Ising model on the spinel cation lattice, with J₁, J₂, J₃ and h

The infinite spinel cation lattice has sites (1,1,−3), (3,−1,−1) of type A and (0,0,0), (2,2,0), (2,0,2), (0,2,2) of type B, repeated with periods (4,4,0), (4,0,4) and (0,4,4), with metric R² = x² + y² + z². Each site has a spin σ = ±1, and H = Σ J σᵢσⱼ − Σ h σᵢ, counting each pair once, with couplings labelled by symmetry class.

class | R² | example | pairs per site
1 | 8 | (0,0,0) to (2,2,0), B–B | 2
2 | 11 | (−3,1,1) to (0,0,0), A–B | 4
3 | 12 | (−1,3,−1) to (−3,1,1), A–A | 2/3

Bound the ground-state energy per site, E₀, for (J₁, J₂, J₃, h) = (6, 1, −4, 2), (5, 2, 2, 23) and (3, −2, 1, 1).

With spatial averages M = ⟨σ⟩ and C = ⟨σᵢσⱼ⟩, the energy per site is E = 2J₁C₁ + 4J₂C₂ + (2/3)J₃C₃ − (1/3)hM_A − (2/3)hM_B. An inequality that holds in every state of a small cluster can be averaged over all the cluster's symmetry images. That makes it a linear constraint on these moments in any configuration, periodic or not. Below, a, b, c, … are the values on a cluster's sites, in order, and brackets give the classes of their pairs. Each step adds a constraint that the last optimum violates, and minimizes E again. The steps were picked from a wider search, with the final certificate known.

For (6, 1, −4, 2), E = −(2/3)M_A − (4/3)M_B + 12C₁ + 4C₂ − (8/3)C₃. Term by term, E ≥ −62/3 at the moments (M_A, M_B, C₁, C₂, C₃) = (1, 1, −1, −1, 1).
On the pair a (0,0,0), b (−3,1,1) [types BA; in class 2], L₁ = ⟨(1−a)(1−b)⟩ = 1 − M_A − M_B + C₂ ≥ 0. It was −2 at the last optimum; now linear programming gives E ≥ −58/3 at (−1, 1, −1, −1, 1).
On (0,0,0), (2,2,0) [types BB; in class 1], L₂ = ⟨(1−a)(1−b)⟩ = 1 − 2M_B + C₁ ≥ 0. It was −2; now E ≥ −56/3 at (0, 0, −1, −1, 1).
On the equilateral triangle a (0,0,0), b (2,2,0), c (2,0,2) [types BBB; all pairs in class 1], ⟨(a+b+c)²⟩ = 3 + 6C₁ ≥ 1, as the sum is odd, so L₃ = 1 + 3C₁ ≥ 0. It was −2; now E ≥ −98/9 at (−1/3, 1/3, −1/3, −1, 1).
On (0,0,0), (−3,1,1), (0,2,2) [types BAB; ac in class 1; ab, bc in 2], (a+b+c)² ≥ 1 gives L₄ = 1 + C₁ + 2C₂ ≥ 0. It was −4/3; now E ≥ −26/3 at (1/3, 1/3, −1/3, −1/3, 1).
On the tetrahedron a (3,−1,−1), b (0,0,0), c (2,2,0), d (2,0,2) [types ABBB; bc, bd, cd in 1; ab, ac, ad in 2], ⟨(a+b+c+d−1)²⟩ = 5 − 2M_A − 6M_B + 6C₁ + 6C₂ ≥ 1, so L₅ = 2 − M_A − 3M_B + 3C₁ + 3C₂ ≥ 0. It was −4/3; now E ≥ −74/9 at (1, −1/3, −1/3, −1/3, 1).
On the regular tetrahedron a (0,0,0), b (2,2,0), c (2,0,2), d (0,2,2) [types BBBB; all pairs in class 1], ⟨(a+b+c+d+1)²⟩ = 5 + 8M_B + 12C₁ ≥ 1, so L₆ = 1 + 2M_B + 3C₁ ≥ 0. It was −2/3; now E ≥ −8 at (0, 0, −1/3, −1/3, 1).
On a (−1,3,−1), b (0,0,0), c (2,2,0), d (−3,1,1), e (2,0,2), f (0,2,2) [types ABBABB], add these lines, whose means follow the arrows:
  bc + be + bf + ce + cf + ef → 6C₁
  2ac + ab + af → 4C₂
  −2ad → −2C₃
  de − cd → 0, in a further class 5, with R² = 27
Over 2⁶ states the least sum is −4, so L₇ = 2 + 3C₁ + 2C₂ − C₃ ≥ 0. It was −2/3; now E ≥ −22/3 at (1, 0, −1/3, 0, 1).
The certificate is E + 22/3 = 2L₃ + (2/3)L₅ + (1/3)L₆ + L₇ + (5/3)(1 − C₃), in which no term is negative. From above, a search of periodic cells suggests σ = −1 only where x ≡ 2 mod 4 (6-site cell). Per cell 8 of 12, 12 of 24 and 0 of 4 pairs are antiparallel, which matches the optimum, so E₀ = −22/3.
Relative to the ordering energy (a uniformly random configuration’s energy minus this one’s), 22/3, the gap went 182%, 164%, 155%, 48%, 18%, 12%, 9.1%, 0, and dropping one constraint reopens it to 14% (L₃), 3.0% (L₅) or 9.1% (L₇). Dropping just L₆ costs nothing. As C₂ = −(1/2)L₃ + (1/2)L₇ − (1/2)(1 − C₃), any configuration within ε of E₀ has −(3/10)ε ≤ C₂ ≤ (1/2)ε.

For (5, 2, 2, 23), E = −(23/3)M_A − (46/3)M_B + 10C₁ + 8C₂ + (4/3)C₃. With L₁ to L₇, E ≥ −133/9 at (1, 1/3, −1/3, 1/3, −1).
On (−1,3,−1), (−3,1,1) [types AA; in class 3], L₈ = ⟨(1−a)(1−b)⟩ = 1 − 2M_A + C₃ ≥ 0. It was −2; now E ≥ −109/9 at (1, 1/3, −1/3, 1/3, 1).
On the sites of L₆, ⟨(a+b+c+d−1)²⟩ = 5 − 8M_B + 12C₁ ≥ 1, so L₉ = 1 − 2M_B + 3C₁ ≥ 0. It was −2/3; now E ≥ −23/2 at (1/2, 1/2, 0, 0, 0).
On a cluster of 12 sites, optimized weights (not listed), checked on all 2¹² states, give L₁₀ = 39 − 32M_A − 52M_B + 33C₁ + 30C₂ + 6C₃ ≥ 0. It was −3; now E ≥ −65/6 at (1/2, 1/2, 0, 0, 1/2).
On a (2,−2,−4), b (4,0,−4), c (5,−3,−3), d (1,1,−3), e (2,−4,−2), f (0,−2,−2), g (6,0,−2), k (4,2,−2), l (3,−1,−1), m (4,−4,0), o (6,−2,0), p (0,0,0), r (2,2,0), s (1,−3,1), t (5,1,1), u (4,−2,2), v (2,0,2) [types BBAABBBBABBBBAABB], add:
  −5(c + d + s + t) − 8l → −28M_A
  −4(a + b + e + f + g + k + m + o + p + r + u + v) → −48M_B
  ab + ae + af + bg + bk + ef + em + fp + gk + go + kr + mo + mu + ou + pr + pv + rv + uv → 18C₁
  ac + ad + al + bc + bd + bl + ce + cg + cm + co + df + dk + dp + dr + el + es + fl + fs + gl + gt + kl + kt + lm + lo + lp + lr + lu + lv + ms + ot + ps + rt + su + sv + tu + tv → 36C₂
  cl + dl + ls + lt → 4C₃
Over 2¹⁷ states the least sum is −34, so L₁₁ = 17 − 14M_A − 24M_B + 9C₁ + 18C₂ + 2C₃ ≥ 0. It was −1; now E ≥ −32/3 at (5/7, 1/2, 0, 3/14, 4/7).
The certificate is E + 32/3 = (1/2)L₂ + (5/6)L₉ + (1/6)L₁₀ + (1/6)L₁₁. Take σ = −1 only at (1,1,−3), (6,0,−2), (−2,−2,0), (4,4,0), (−2,6,0), (4,−2,2), (0,2,2), (−5,3,3), (−2,0,6), with periods (8,−4,4), (4,8,−4), (−4,4,8) (42-site cell). Per cell 42 of 84, 66 of 168 and 6 of 28 pairs are antiparallel, which matches the optimum, so E₀ = −32/3.
Relative to the ordering energy, 32/3, the gap went 39%, 14%, 7.8%, 1.6%, 0, and dropping one constraint reopens it to 3.1% (L₂), 2.2% (L₉), 0.78% (L₁₀) or 1.6% (L₁₁). The simpler choice of σ = −1 only where 5x − 3y + z ≡ 1, 4 mod 24 (18-site cell) has moments (2/3, 1/2, 0, 2/9, 1/3), so the certificate's nonzero terms are L₁₀ = 1/3 and L₁₁ = 1/3, and it lies (1/6)·(1/3) + (1/6)·(1/3) = 1/9 above the lower bound.

For (3, −2, 1, 1), E = −(1/3)M_A − (2/3)M_B + 6C₁ − 8C₂ + (2/3)C₃. With L₁ to L₁₁, E ≥ −32/3 at (0, 0, −1/3, 1, −1).
On the sites of L₅, ⟨(b+c+d−a−1)²⟩ = 5 + 2M_A − 6M_B + 6C₁ − 6C₂ ≥ 1, so L₁₂ = 2 + M_A − 3M_B + 3C₁ − 3C₂ ≥ 0. It was −2; now E ≥ −44/5 at (0, −2/5, −1/15, 1, −1).
On (3,−1,−1), (0,0,0), (3,3,3) [types ABA; ab in 2; bc in a further class 5′, with R² = 27; ac in a further class 6, with R² = 32], (b+c−a)² ≥ 1 gives 1 − C₂ + C₅′ − C₆ ≥ 0. On a (3,−1,−1), b (0,0,0), c (2,2,0), d (2,0,2), e (0,2,2) [types ABBBB; bc, bd, be, cd, ce, de in 1; ab, ac, ad in 2; ae in 5′], ⟨(b+c+d+e−a)²⟩ = 5 + 12C₁ − 6C₂ − 2C₅′ ≥ 1, so 2 + 6C₁ − 3C₂ − C₅′ ≥ 0. On the centred tetrahedron a (5,−3,−3), b (1,1,−3), c (3,−1,−1), d (1,−3,1), e (5,1,1) [types AAAAA; ac, bc, cd, ce in 3; ab, ad, ae, bd, be, de in 6], ⟨(a+b−c+d+e)²⟩ = 5 − 8C₃ + 12C₆ ≥ 1, so 1 − 2C₃ + 3C₆ ≥ 0. Adding these three with weights 3, 3 and 1 cancels C₅′ and C₆ and leaves 10 + 18C₁ − 12C₂ − 2C₃ ≥ 0, or L₁₃ = 5 + 9C₁ − 6C₂ − C₃ ≥ 0. It was −3/5; now E ≥ −76/9 at (0, −1/3, 0, 1, −1).
On the sites of L₁₁, add:
  6(ae + af + bg + bk + ef + gk + mo + mu + ou + pr + pv + rv) + 4(ab + em + fp + go + kr + uv) → 96C₁
  −5(ac + ad + bc + bd + ce + cg + cm + co + df + dk + dp + dr + es + fs + gt + kt + ms + ot + ps + rt + su + sv + tu + tv) − 6(al + bl + el + fl + gl + kl + lm + lo + lp + lr + lu + lv) → −192C₂
  8(cl + dl + ls + lt) → 32C₃
Over 2¹⁷ states the least sum is −80, so L₁₄ = 5 + 6C₁ − 12C₂ + 2C₃ ≥ 0. It was −9; now E ≥ −19/4 at (1, 3/8, −1/12, 13/24, 1).
On a (2,−2,−4), b (4,0,−4), c (5,−3,−3), d (1,1,−3), e (2,−4,−2), f (0,−2,−2), g (6,0,−2), k (4,2,−2), l (3,−1,−1), m (4,−4,0), o (6,−2,0), p (0,0,0), r (2,2,0), s (1,−3,1), t (5,1,1), u (4,−2,2), v (2,0,2), w (0,2,2) [types BBAABBBBABBBBAABBB], add:
  −(c + d + s + t) → −4M_A
  −2w → −2M_B
  3(pr + pv + rv) + 2(pw + rw + vw) + ab + ae + af + bg + bk + ef + em + fp + gk + go + kr + mo + mu + ou + uv → 30C₁
  −(ac + ad + al + bc + bd + bl + ce + cg + cm + co + df + dk + el + es + fl + fs + gl + gt + kl + kt + lm + lo + lp + lr + lu + lv + ms + ot + su + tu) − 2(dp + dr + ps + rt + sv + tv) → −42C₂
  cl + dl + ls + lt → 4C₃
Over 2¹⁸ states the least sum is −22, so L₁₅ = 11 − 2M_A − M_B + 15C₁ − 21C₂ + 2C₃ ≥ 0. It was −2; now E ≥ −359/84 at (1/7, 5/56, −23/84, 59/168, 3/7).
The certificate is E + 359/84 = (1/7)L₁₂ + (5/42)L₁₃ + (13/84)L₁₄ + (5/21)L₁₅. Take σ = −1 only where x + y + z ≡ 0 mod 8 (6-site cell). Per cell 6 of 12, 6 of 24 and 0 of 4 pairs are antiparallel, and the moments are (1, 1/2, 0, 1/2, 1), so −359/84 ≤ E₀ ≤ −4. The gap, (5/42)·1 + (13/84)·1 = 23/84, comes from L₁₃ = 1 and L₁₄ = 1. The search did not close it.
Relative to the ordering energy, 4, the gap went 167%, 120%, 111%, 19%, 6.8%, and dropping one constraint widens it to 10% (L₁₂), 10% (L₁₃), 15% (L₁₄) or 19% (L₁₅).

The searches whose results were kept took 4 s.